Effective mass along ∇x from the ground state's density, in a hexagonal lattice with plane group p31m

In the infinite continuum, H = −∇² + (∇²√ρ)/√ρ has ground state √ρ, where

ρ = 1 + 0.1 C₁ + 0.1 C₂ + 0.06 C₃
C₁ = sin(2x − y) − sin(x − 2y) − sin(x + y)
C₂ = cos 2x + cos 2y + cos(2x − 2y)
C₃ = sin(3x − 2y) + sin(3x − y) − sin(2x − 3y) − sin(2x + y) − sin(x − 3y) − sin(x + 2y)

The coordinates are the phases of the reciprocal basis vectors, in which ∇² = ∂x² + ∂x∂y + ∂y². For small k along ∇x the lowest band is φ|k|². Bound φ = m/m*, which is also a mean-field condensate's superfluid fraction at this density.

Bounds are rounded outwards (lower ones down, upper ones up). Percentages come from the printed numbers.

For periodic u, the state √ρ exp(iκ(x + u)) has energy κ²J, where J = ⟨ρ|∇(x + u)|²⟩ is a mean over the cell. The best u is exact to order κ², so φ = min J. Subdividing the cell proves 0.45 ≤ ρ ≤ 1.35, so φ ≥ 0.45. By Cauchy–Schwarz, any conserved current also gives a lower bound. A uniform one gives φ ≥ 1/⟨1/ρ⟩ ≥ 0.95. At fixed x, ρ averages to 1 + 0.1 cos 2x, so the best u(x) gives the harmonic mean of that, φ ≤ 0.995.

Any u has a residual r = ∇·ρ∇(x + u), and correcting it would lower J by exactly ⟨r (−∇·ρ∇)⁻¹ r⟩. Replacing ρ there by its extremes puts the minimum between J − R/0.45 and J − R/1.35, where R = ⟨r (−∇²)⁻¹ r⟩. These 34 waves are needed, with −∇²f = tf:

wave | t | mean square
f₁ = cos(2x − y) − cos(x + y) | 3 | 1
f₂ = sin 2x | 4 | 1/2
f₃ = sin 2y + sin(2x − 2y) | 4 | 1
f₄ = cos(3x − y) − cos(2x + y) | 7 | 1
f₅ = cos(3x − 2y) − cos(x + 2y) | 7 | 1
f₆ = cos(2x − 3y) − cos(x − 3y) | 7 | 1
f₇ = sin x | 1 | 1/2
f₈ = cos y − cos(x − y) | 1 | 1
f₉ = sin y + sin(x − y) | 1 | 1
f₁₀ = sin(2x − y) + sin(x + y) | 3 | 1
f₁₁ = sin(3x − y) + sin(2x + y) | 7 | 1
f₁₂ = sin(3x − 2y) + sin(x + 2y) | 7 | 1
f₁₃ = sin(2x − 3y) − sin(x − 3y) | 7 | 1
f₁₄ = sin 3x | 9 | 1/2
f₁₅ = cos 3y − cos(3x − 3y) | 9 | 1
f₁₆ = sin 3y + sin(3x − 3y) | 9 | 1
f₁₇ = sin(4x − 2y) + sin(2x + 2y) | 12 | 1
f₁₈ = cos(4x − y) − cos(3x + y) | 13 | 1
f₁₉ = sin(4x − y) + sin(3x + y) | 13 | 1
f₂₀ = cos(4x − 3y) − cos(x + 3y) | 13 | 1
f₂₁ = sin(4x − 3y) + sin(x + 3y) | 13 | 1
f₂₂ = sin(3x − 4y) − sin(x − 4y) | 13 | 1
f₂₃ = sin 4x | 16 | 1/2
f₂₄ = sin 4y + sin(4x − 4y) | 16 | 1
f₂₅ = cos(5x − 2y) − cos(3x + 2y) | 19 | 1
f₂₆ = sin(5x − 2y) + sin(3x + 2y) | 19 | 1
f₂₇ = cos(5x − 3y) − cos(2x + 3y) | 19 | 1
f₂₈ = sin(5x − 3y) + sin(2x + 3y) | 19 | 1
f₂₉ = cos(5x − y) − cos(4x + y) | 21 | 1
f₃₀ = sin(5x − y) + sin(4x + y) | 21 | 1
f₃₁ = sin(5x − 4y) + sin(x + 4y) | 21 | 1
f₃₂ = sin 5x | 25 | 1/2
f₃₃ = sin(6x − 3y) + sin(3x + 3y) | 27 | 1
f₃₄ = sin(6x − 2y) + sin(4x + 2y) | 28 | 1

∇x·∇C₁ = 1.5 f₁, ∇x·∇C₂ = −2 f₂ − f₃ and ∇x·∇C₃ = 2.5 f₄ + 2 f₅ − 0.5 f₆. So u = 0 has r = 0.15 f₁ − 0.2 f₂ − 0.1 f₃ + 0.15 f₄ + 0.12 f₅ − 0.03 f₆ and R = 0.15²×1/3 + 0.2²×(1/2)/4 + 0.1²×1/4 + 0.15²×1/7 + 0.12²×1/7 + 0.03²×1/7 ≈ 0.02040, giving 0.954 ≤ φ ≤ 0.985. Next vary u in f₁, f₂ and f₄.

−∇·(C₁∇f₁) = (3/4) f₁₀ − (9/2) f₁₄ − (9/4) f₁₆ + 3 f₁₇
−∇·(C₂∇f₁) = −(3/2) f₄ + (3/2) f₆ + 3 f₁₈ + 3 f₂₀
−∇·(C₃∇f₁) = −(3/2) f₇ − (3/4) f₉ + (3/4) f₁₂ − (3/4) f₁₃ − (9/4) f₁₉ − (9/4) f₂₂ − 6 f₂₃ − 3 f₂₄ + (15/4) f₂₆ + (15/4) f₂₈
−∇·(C₁∇f₂) = 2 f₅ + (1/2) f₈ − (7/2) f₁₈
−∇·(C₂∇f₂) = f₃ + 3 f₁₇ + 4 f₂₃
−∇·(C₃∇f₂) = (1/2) f₈ − (3/2) f₁₅ + (5/2) f₂₀ − 4 f₂₅ − (9/2) f₂₉
−∇·(C₁∇f₄) = 2 f₃ − (5/2) f₇ + (11/4) f₁₁ − (17/4) f₂₁ − 10 f₂₃ + (23/4) f₂₆
−∇·(C₂∇f₄) = −(3/2) f₁ − f₈ − 3 f₁₅ − 4 f₁₈ + (11/2) f₂₇ + 6 f₂₉
−∇·(C₃∇f₄) = −(1/4) f₉ + (7/4) f₁₂ + (7/4) f₁₃ + 3 f₁₇ − 4 f₂₄ − (21/4) f₃₀ − (21/4) f₃₁ − (25/2) f₃₂ + (27/4) f₃₃ + 7 f₃₄

With coefficients c₁, c₂ and c₄, J = 1 − 0.3 c₁ + 0.2 c₂ − 0.3 c₄ + 3 c₁² − 0.3 c₁c₄ + 2 c₂² + 7 c₄². Near its minimum, u = 0.051 f₁ − 0.05 f₂ + 0.023 f₄ has J ≈ 0.98395 and
r = 0.00045 f₁ − 0.0996 f₃ − 0.00335 f₄ + 0.13 f₅ − 0.03765 f₆ + 0.01034 f₇ + 0.0063 f₈ + 0.00264 f₉ − 0.003825 f₁₀ − 0.006325 f₁₁ − 0.00471 f₁₂ − 0.00012 f₁₃ + 0.02295 f₁₄ + 0.0024 f₁₅ + 0.011475 f₁₆ − 0.00444 f₁₇ − 0.0236 f₁₈ + 0.006885 f₁₉ − 0.0078 f₂₀ + 0.009775 f₂₁ + 0.006885 f₂₂ + 0.06136 f₂₃ + 0.0147 f₂₄ − 0.012 f₂₅ − 0.0247 f₂₆ − 0.01265 f₂₇ − 0.011475 f₂₈ − 0.0273 f₂₉ + 0.007245 f₃₀ + 0.007245 f₃₁ + 0.01725 f₃₂ − 0.009315 f₃₃ − 0.00966 f₃₄.
Then R ≈ 0.00556 (its largest parts being 45% from f₃, 43% from f₅ and 3.6% from f₆), so 0.9715 ≤ φ ≤ 0.9799. The best u has the symmetry of ∇x·∇ρ, and all such waves up to a cutoff give:

symmetrized waves in u | J ≤ | φ ≥ | φ ≤ | width/(1 − φ) | time
14 with t ≤ 7 | 0.97866 | 0.97740 | 0.97825 | 3.9% | 1 ms
34 with t ≤ 19 | 0.97814 | 0.97787 | 0.97805 | 0.82% | 1 ms
78 with t ≤ 43 | 0.9780017 | 0.9779928 | 0.9779988 | 0.027% | 10 ms
175 with t ≤ 97 | 0.97799709 | 0.97799698 | 0.97799706 | 0.00036% | 8 ms

So 1.02249796 ≤ m*/m ≤ 1.02249805. Second order in ρ − 1 gives 1 − 0.02040, which is provably too high, by about 7.3% of 1 − φ.

Changing the modulation gives:

ρ | second order | certified φ
1 + 0.05 C₁ + 0.05 C₂ + 0.03 C₃ | 0.9949 | [0.9947, 0.9948]
1 − 0.05 C₁ − 0.05 C₂ − 0.03 C₃ | 0.9949 | [0.9949, 0.9950]
1 + 0.1 C₂ + 0.06 C₃ | 0.9871 | [0.9870, 0.9871]
1 + 0.1 C₁ + 0.06 C₃ | 0.9871 | [0.9866, 0.9867]
1 + 0.1 C₁ + 0.1 C₂ | 0.9850 | [0.9849, 0.9850]